Testing eleven moments of four fermion modes

The c are fermion operators, and n = c†c. Does any state have these means?
  (a) ⟨n₁⟩ = 0.56, ⟨n₂⟩ = 0.44, ⟨n₃⟩ = 0.66, ⟨n₄⟩ = 0.44, ⟨n₁n₃⟩ = 0.16, ⟨n₁n₄⟩ = 0.24, ⟨n₂n₄⟩ = 0.34, ⟨c†₁c₄⟩ = −0.36, ⟨n₂c†₁c₃⟩ = 0.12, ⟨n₂c†₁c₄⟩ = −0.12, ⟨n₄c†₁c₃⟩ = 0.12
  (b) ⟨n₁⟩ = 0.1, ⟨n₂⟩ = 0.85, ⟨n₃⟩ = 0.9, ⟨n₄⟩ = 0.15, ⟨n₁n₃⟩ = 0.05, ⟨n₁n₄⟩ = 0.05, ⟨n₂n₄⟩ = 0.05, ⟨c†₁c₄⟩ = 0.05, ⟨n₂c†₁c₃⟩ = 0, ⟨n₂c†₁c₄⟩ = 0, ⟨n₄c†₁c₃⟩ = −0.05
  (c) ⟨n₁⟩ = 0.8, ⟨n₂⟩ = 0.6, ⟨n₃⟩ = 0.1, ⟨n₄⟩ = 0.5, ⟨n₁n₃⟩ = 0, ⟨n₁n₄⟩ = 0.4, ⟨n₂n₄⟩ = 0.1, ⟨c†₁c₄⟩ = −0.2, ⟨n₂c†₁c₃⟩ = 0.2, ⟨n₂c†₁c₄⟩ = −0.2, ⟨n₄c†₁c₃⟩ = 0
  (d) ⟨n₁⟩ = 1, ⟨n₂⟩ = 0.7, ⟨n₃⟩ = 0.3, ⟨n₄⟩ = 0.7, ⟨n₁n₃⟩ = 0.2, ⟨n₁n₄⟩ = 0.15, ⟨n₂n₄⟩ = 0.1, ⟨c†₁c₄⟩ = −0.1, ⟨n₂c†₁c₃⟩ = 0.15, ⟨n₂c†₁c₄⟩ = −0.2, ⟨n₄c†₁c₃⟩ = −0.25

(a) For A = x₁·c†₁c₃ + x₂·n₂ + x₃·c†₄c₁ + x₄·n₄ with real x, every state has ⟨A†A⟩ = xᵀMx ≥ 0 (the G condition). Here Mᵢⱼ is the real part of ⟨Oᵢ†Oⱼ⟩, for the operators O in A. The given means are real, so the adjoint of each operator has the same mean:
  M₁₁ = ⟨n₃⟩ − ⟨n₁n₃⟩; M₁₂ = ⟨n₂c†₁c₃⟩; M₁₃ = 0; M₁₄ = ⟨n₄c†₁c₃⟩
  M₂₂ = ⟨n₂⟩; M₂₃ = ⟨n₂c†₁c₄⟩; M₂₄ = ⟨n₂n₄⟩
  M₃₃ = ⟨n₁⟩ − ⟨n₁n₄⟩; M₃₄ = ⟨c†₁c₄⟩
  M₄₄ = ⟨n₄⟩
With the given numbers, M = [[0.5, 0.12, 0, 0.12], [0.12, 0.44, −0.12, 0.34], [0, −0.12, 0.32, −0.36], [0.12, 0.34, −0.36, 0.44]]. No principal 2 × 2 minor is negative. Completing squares,
  50xᵀMx = (1/4)(−3x₂ + 8x₃ − 9x₄)² + (1/28)(24x₁ + 41x₂ + 7x₄)² + (1/217)(31x₁ − 204x₂)² − (7194/31)x₂².

The squared forms are independent, so a negative coefficient makes xᵀMx negative for some x, and no state has these means. For example, A = n₂ − 2n₄ − c†₄c₁ demands ⟨n₁⟩ + ⟨n₂⟩ + 4⟨n₄⟩ + 4⟨c†₁c₄⟩ − ⟨n₁n₄⟩ − 4⟨n₂n₄⟩ − 2⟨n₂c†₁c₄⟩ ≥ 0, but 0.56 + 0.44 + 4·0.44 + 4·(−0.36) − 0.24 − 4·0.34 − 2·(−0.12) = −0.04.

(b) With the given numbers, M = [[0.85, 0, 0, −0.05], [0, 0.85, 0, 0.05], [0, 0, 0.05, 0.05], [−0.05, 0.05, 0.05, 0.15]]. Completing squares,
  20xᵀMx = (x₃ + x₄)² + (1/17)(17x₁ − x₄)² + (1/17)(17x₂ + x₄)² + (32/17)x₄².

No square has a negative coefficient, which proves nothing by itself. But the means are those of |1010⟩ + |1001⟩ + 4|0110⟩ − |0101⟩ − |0011⟩ (created in the order of the modes), of squared norm 20.

(c) With the given numbers, M = [[0.1, 0.2, 0, 0], [0.2, 0.6, −0.2, 0.1], [0, −0.2, 0.4, −0.2], [0, 0.1, −0.2, 0.5]]. Completing squares,
  10xᵀMx = (x₁ + 2x₂)² + (1/2)(2x₂ − 2x₃ + x₄)² + (1/2)(2x₃ − x₄)² + 4x₄².

The means pass, and are those of 2|1100⟩ − 2|1001⟩ − |0110⟩ + |0101⟩, of squared norm 10.

(d) With the given numbers, M = [[0.1, 0.15, 0, −0.25], [0.15, 0.7, −0.2, 0.1], [0, −0.2, 0.85, −0.1], [−0.25, 0.1, −0.1, 0.7]]. Completing squares,
  20xᵀMx = (1/2)(2x₁ + 3x₂ − 5x₄)² + (1/6)(19x₂ − 4x₃ + 3x₄)² + (1/129)(26x₂ + 43x₃)² − (2404/43)x₂².

No state has these means: A = −n₂ + n₄ + 3c†₁c₃ demands ⟨n₂⟩ + 9⟨n₃⟩ + ⟨n₄⟩ − 9⟨n₁n₃⟩ − 2⟨n₂n₄⟩ − 6⟨n₂c†₁c₃⟩ + 6⟨n₄c†₁c₃⟩ ≥ 0, but 0.7 + 9·0.3 + 0.7 − 9·0.2 − 2·0.1 − 6·0.15 + 6·(−0.25) = −0.3.